Using the spin of an open shell in a 2-RDM bound: 6 electrons in 6 orbitals of the triplet C=C[C]O

The triplet C₃H₄O (SMILES C=C[C]O, with its heavy atoms numbered from the left). Bond lengths in Å: C1–C2 1.38; C2–C3 1.35; C1–H5 1.07. We keep 6 electrons in 6 atom-centred combinations of ROHF/6-31G orbitals of the triplet, and freeze the other 24. They are 1 = sp(C1→H5), 2 = s(H5), 3 = p(C1), 4 = p(C2), 5 = p(C3), 6 = sp(C3).

H = Σ h_pq E_pq + ½ Σ (pq|rs)(E_pq E_rs − δ_qr E_ps), where E_pq = a_p†a_q + b_p†b_q, and a and b annihilate up and down electrons. Our bounds are for this finite model, defined by these rounded integrals, with h_pq = h_qp, (pq|rs) = (qp|rs) = (rs|pq) and all others zero. All energies are in millihartree.
h11 = −2228, h22 = −1750, h33 = −2019, h44 = −1839, h55 = −1653, h66 = −1750, h12 = −428, h16 = −3, h26 = −2, h34 = −108, h35 = −23, h45 = −136
(11|11) = 811, (11|22) = 501, (11|33) = 594, (11|44) = 312, (11|55) = 192, (11|66) = 195, (22|22) = 823, (22|33) = 372, (22|44) = 228, (22|55) = 148, (22|66) = 148, (33|33) = 576, (33|44) = 321, (33|55) = 202, (33|66) = 204, (44|44) = 632, (44|55) = 321, (44|66) = 302, (55|55) = 584, (55|66) = 515, (66|66) = 596
(12|12) = 13, (13|13) = 66, (14|14) = 1, (23|23) = 5, (34|34) = 5, (35|35) = 1, (45|45) = 5, (46|46) = 3, (56|56) = 46
(11|16) = 6, (11|26) = −2, (11|34) = −17, (11|35) = 15, (11|45) = −4, (22|12) = 22, (22|16) = 3, (22|26) = −2, (22|34) = −6, (22|35) = 5, (22|45) = −3, (33|12) = −10, (33|16) = 4, (33|26) = −1, (33|34) = −10, (33|35) = 13, (33|45) = −3, (44|12) = −6, (44|26) = 2, (44|34) = −14, (44|35) = 5, (44|45) = −4, (55|12) = −4, (55|16) = 1, (55|26) = −2, (55|34) = −5, (55|35) = 6, (55|45) = −4, (66|12) = −5, (66|16) = 1, (66|26) = −3, (66|34) = −4, (66|35) = 5, (66|45) = −7
(12|34) = 1, (12|35) = −1, (13|14) = −6, (13|15) = 2, (13|23) = 4, (13|25) = −1, (13|36) = −2, (13|56) = 1, (14|56) = −1, (15|56) = 1, (34|35) = −1, (36|56) = 1, (46|56) = −3

How cheaply can we narrow the window on the energy E of the lowest triplet, and how much comes from its spin alone? The variational 2-RDM (two-electron reduced density matrix) lower bound, or bootstrap, is a semidefinite program. Its unknowns are the one- and two-body moments (expectation values), and it minimizes ⟨H⟩ under conditions that the true state meets. The moments that it finds, the minimizer, need not be those of any state. They can be taken real, and averaged over spin rotations and the changes of orbitals' signs that leave H unchanged. For an open shell, averaging over rotations makes the program smaller but the bound weaker. We start with the sum rules ⟨N⟩ = 6, ⟨E_pq N⟩ = 6⟨E_pq⟩ and ⟨S²⟩ = 2, and with ⟨O†O⟩ ≥ 0 for every O that removes two electrons (the P condition), adds two (Q) or moves one (G). Our plan from the start is to take the state with Sz = S in place of the average over rotations. In the first step we compare that with some cheap conditions, and then we set a target for the gap. At each later step we try further conditions, going on to larger ones, up to a limit, if none gains much. We shortlist them by their results, and from that list keep the cheapest that meets the target, or else the cheapest that gains at least three quarters as much as the best.

For orbital 1, say, α1 = a1†a1, β1 = b1†b1, α1′ = 1 − α1, S1 is its spin, and s1 projects on single occupation. A configuration lists the number of electrons in each orbital. The upper bound comes from a trial state, here the lowest triplet eigenvector, at −7776.282. Its main configurations, with their weights rounded down, are 111111 35.5%, 201111 16.5%, 021111 9.1%, 112011 5.8%, 111201 5.7%, 110211 4.7%. Numbers are computed in floating point unless they are called proved. Proved bounds are rounded outwards. Unproved energies and gains can be off by 1 in their last digit, as we round them so that they add up. Working uses the printed numbers, an expectation value given without working uses the unrounded moments, and a 0 may be a small number rounded.

Step 1. P, Q and G give −7783.657, which leaves a gap of 7.375. We show a few of the moments, rounded, in units of 10⁻⁴. We mostly pick ones that differ a lot from the trial state's, or that a test below depends on.
moment | meaning | trial state | minimizer
S2·S3 | spin correlation of s(H5) and p(C1) | −226 | −416
S3·S4 | spin correlation of p(C1) and p(C2) | −3327 | −3439
S3·S6 | spin correlation of p(C1) and sp(C3) | 1480 | 1557
S4·S5 | spin correlation of p(C2) and p(C3) | −2755 | −3150
S4·S6 | spin correlation of p(C2) and sp(C3) | −714 | −462
E54 | an electron from p(C2) to p(C3) | 6090 | 6164
E31² | a pair from sp(C1→H5) to p(C1) | −51 | −174
Against the trial state, the minimizer changes the terms of H that move no electrons by −10.01. Among the others, it saves most on moving an electron from p(C2) to p(C3) (−2.28), then a pair from sp(C1→H5) to p(C1) (−0.81).

In this step we search separately for inequalities that involve the total spin, and reserve up to two numbered tests for them, even if other kinds of test promise more. To find the other numbered tests, we scan thousands of simple inequalities at the minimizer, and pick a few that it breaks, favouring short ones with a large estimated gain. For contrast, we sometimes add one that it meets.

(1) Let T = S3 + S4 + S5, the spin of p(C1), p(C2) and p(C3), and R = S − T. They must couple to spin 1, so T·S = ½(S² + T² − R²) is 0 if T² = 0, and otherwise has these ranges: T² = ¾, −½ to 1; T² = 2, −1 to 2; T² = 15/4, −3/2 to 5/2. So 4 T² − 3 T·S ≥ 0.
⟨T²⟩ = ⟨¾ s3 + ¾ s4 + ¾ s5 + 2 S3·S4 + 2 S3·S5 + 2 S4·S5⟩ = ¾(7836) + ¾(6783) + ¾(8038) + 2(−3439) + 2(1449) + 2(−3150) ≈ 6713
⟨T·R⟩ = ⟨S1·S3 + S2·S3 + S3·S6 + S1·S4 + S2·S4 + S4·S6 + S1·S5 + S2·S5 + S5·S6⟩ = 390 + (−416) + 1557 + (−178) + 191 + (−462) + 52 + (−19) + 1686 = 2801
With T·S = T² + T·R, ⟨4 T² − 3 T·S⟩ = ⟨T² − 3 T·R⟩ = 6713 − 3(2801) = −1690, which is impossible. The trial state gives 200.

(2) While sp(C3) holds one electron, the other orbitals have spin ½ or 3/2, to make 1 in all. Then S6·S = ½(S² + S6² − (S − S6)²) is 1 or −½. So S6·S ≤ s6.
⟨S6·S⟩ = ⟨¾ s6 + S1·S6 + S2·S6 + S3·S6 + S4·S6 + S5·S6⟩ = ¾(9985) + 122 + (−29) + 1557 + (−462) + 1686 ≈ 10363
⟨s6 − S6·S⟩ = 9985 − 10363 = −378, which is impossible. The trial state gives 25.5.

(3) X = α3 + α4 + α5 − 1 takes integer values, so X(X − 1) ≥ 0.
⟨½X(X − 1)⟩ = ⟨1 − α3 − α4 − α5 + α3α4 + α3α5 + α4α5⟩ = 10000 − 5157 − 5117 − 4723 + 1059 + 2819 + 990 = −129, which is impossible. The trial state gives 10.3.

Erdahl's T2 condition is ⟨O†O + OO†⟩ ≥ 0 for any sum O of products of a creator followed by two annihilators. The three-body terms cancel. T2′ extends T2 by letting each of its two squares add its own single annihilators, on any of the same orbitals, to O. Three sets in braces give the orbitals for each of O's three factors. We can ask that a few orbitals have a positive reduced density matrix, with only the electron numbers and spins that the other orbitals can complete. Its higher moments are new unknowns, shared with any other condition on those orbitals.
A condition's cost is its number of Lagrange multipliers: one for an equation or inequality, and r(r + 1)/2 for each spin block with r rows, which makes 2034 for P, Q and G. Its least eigenvalue is that of its matrix at the current minimizer, in the moments' units, with a row for each distinct product of operators. Its gain is the rise in the bound when we add it and solve again. A density matrix has a row for each allowed state. Higher moments are chosen to make the least eigenvalue as large as possible, even where kept conditions share them.
Instead of averaging over rotations, we can take the member |ψ⟩ of the multiplet with Sz = S. Its up and down moments are then separate unknowns, the sum rules say that N↑ − 4, N↓ − 2 and S₊ = Σ a_p†b_p annihilate it, and each block has one change in Sz instead of one spin.
To search for good orbitals for a type of condition, we estimate the gains of many choices, solve with up to three of the most promising, and list the best. Other candidates may just take the orbitals of a numbered test. In all we solve with 13 conditions, and list 10.
condition | cost | least eigenvalue | gain
(1) alone | 1 | – | 1.096
(2) alone | 1 | – | 1.243
(3) alone | 1 | – | 1.195
(2) for every choice of orbitals | 6 | – | 1.243
(1) for every choice of orbitals | 20 | – | 1.096
density matrix of {3,4,5} | 103 | −16 | 2.048
T2 on {3,4,5,6}†{3,4,5}{3,4,5} | 744 | −219 | 2.338
density matrix of {3,4,5,6} | 813 | −8.4 | 4.014
T2′ on {3,4,5,6}†{3,5}{3,4,5} | 898 | −219 | 2.450
P, Q and G for Sz = S | 5772 | – | 5.821
Taking Sz = S gains most in this table, but we put a low cap on the others' cost. Adding all of T1 instead, as defined below, would gain 6.343 at a cost of 2695. As planned, we take Sz = S from now on, and the gap falls to 1.554. We set a target of 0.2.

Step 2. The unit is now 10⁻⁵.
moment | meaning | trial state | minimizer
α1 − β1 | spin density of sp(C1→H5) | 2376 | 2141
α5 − β5 | spin density of p(C3) | 64480 | 64780
S1·S3 | spin correlation of sp(C1→H5) and p(C1) | 2116 | 2551
S1·S4 | spin correlation of sp(C1→H5) and p(C2) | −1193 | −1646
E43 | an electron from p(C1) to p(C2) | 67747 | 67846

(4) This tests the spins and occupations of sp(C1→H5), s(H5) and p(C1) with the T2 operators u = a3†a1a2 and v = b3†b1a2, writing (u,v) for ⟨u†v + vu†⟩.
(u,u) = ⟨α1α2α3′ + α1′α2′α3⟩ = ⟨α3 + α1α2 − α1α3 − α2α3⟩ = 78661 + 42 − 44951 − 33735 = 17
(v,v) = ⟨β1α2β3′ + β1′α2′β3⟩ = ⟨β3 + β1α2 − β1β3 − α2β3⟩ = 24184 + 28047 − 13524 − 11509 = 27198
(u,v) = ⟨a1†b3†b1a3⟩ = −1657
For O = 16u + v, (O,O) = 256(17) + 27198 + 32(−1657) = −21474, which is impossible. The trial state gives 11105.

(5) The spin of s(H5) can couple to sp(C1→H5) only while that holds one electron, and S1·S2 is −¾ in a singlet and ¼ in a triplet. So S1·S2 ≥ −¾ s1.
⟨¾ s1 + S1·S2⟩ = ¾(58213) + (−43606) ≈ 54, so it holds. The trial state gives 149.

T1 is like T2, but for products of three annihilators. Braces limit O to some orbitals. Spin-resolved P, Q and G count only the part of O|ψ⟩ whose spin equals its Sz = M ≥ 0. With O′ = [S₊, O] and O″ = [S₊, O′], its squared norm is ⟨O†O⟩ − ⟨O′†O′⟩/(2M + 2) + ⟨O″†O″⟩/(2(2M + 2)(2M + 3)).
We solve with 14 conditions, and list 11.
condition | cost | least eigenvalue | gain
(4) with any coefficients | 3 | −83 | 0.140
density matrix of {1,2} | 26 | – | 0.012
T2′ on {3}†{1}{2} | 92 | −133 | 0.245
(4) for every choice of orbitals | 120 | – | 0.140
T2 on {2,3}†{2}{1,4} | 176 | −147 | 0.424
density matrix of {1,2,3} | 205 | – | 1.082
density matrices of {1,2,3}, {1,2,4} and {1,3,4} | 615 | – | 1.340
T1 on {1,2,3,4} | 620 | −239 | 1.142
spin-resolved P | 906 | −26 | 0.012
spin-resolved Q | 906 | −15 | 0.014
spin-resolved G | 3960 | −142 | 0.192
We keep the density matrix of {1,2,3}, and the gap falls to 0.472.

Step 3. The unit is now 10⁻⁴.
moment | meaning | trial state | minimizer
α4 − β4 | spin density of p(C2) | −1905 | −1891
α5 − β5 | spin density of p(C3) | 6448 | 6433
S1·S5 | spin correlation of sp(C1→H5) and p(C3) | 66 | 46
S1·S6 | spin correlation of sp(C1→H5) and sp(C3) | 64 | 43
E61 | an electron from sp(C1→H5) to sp(C3) | −97 | −191

We solve with 12 conditions, and list 9.
condition | cost | least eigenvalue | gain
T1 on {1}{1,2}{3,4,5} | 168 | −13 | 0.125
density matrix of {1,3,4} | 205 | – | 0.240
density matrices of {1,3,4} and {3,4,5} | 410 | – | 0.295
T2 on {3,4,5}†{2}{1,2,6} | 504 | −14 | 0.091
T2′ on {3,4,5}†{2}{1,2} | 518 | −13 | 0.065
density matrices of {1,2,3}, {1,2,4} and {1,3,4} | 615 | – | 0.258
spin-resolved P | 906 | −12 | 0.008
spin-resolved Q | 906 | −4.9 | 0.017
spin-resolved G | 3960 | −18 | 0.068
We keep the density matrices of {1,3,4} and {3,4,5}, and the gap falls to 0.177.

That meets the target. All three spin-resolved conditions, in place of our additions, would leave 1.341. Leaving out each addition in turn would lose 0.851 and 0.295. For comparison, P, Q and G for Sz = S would leave 0.056 with all of T1 at a cost of 8610, or 0.006 with all of T2′ at a cost of 109632.

For the conditions that we kept, the Lagrange multipliers write H as a constant plus terms with nonnegative expectation values (a sum-of-squares certificate, too long to print). Rounding them and the trial state, checking in exact arithmetic and rounding the result outwards proves −7776.459 ≤ E ≤ −7776.281.
Evaluating the certificate in the trial state shows where the remaining gap is, rounded so as to add up: 0.010 in P, 0.015 in Q, 0.104 in G, 0.029 in the density matrix of {1,2,3} and 0.019 in the density matrices of {1,3,4} and {3,4,5}.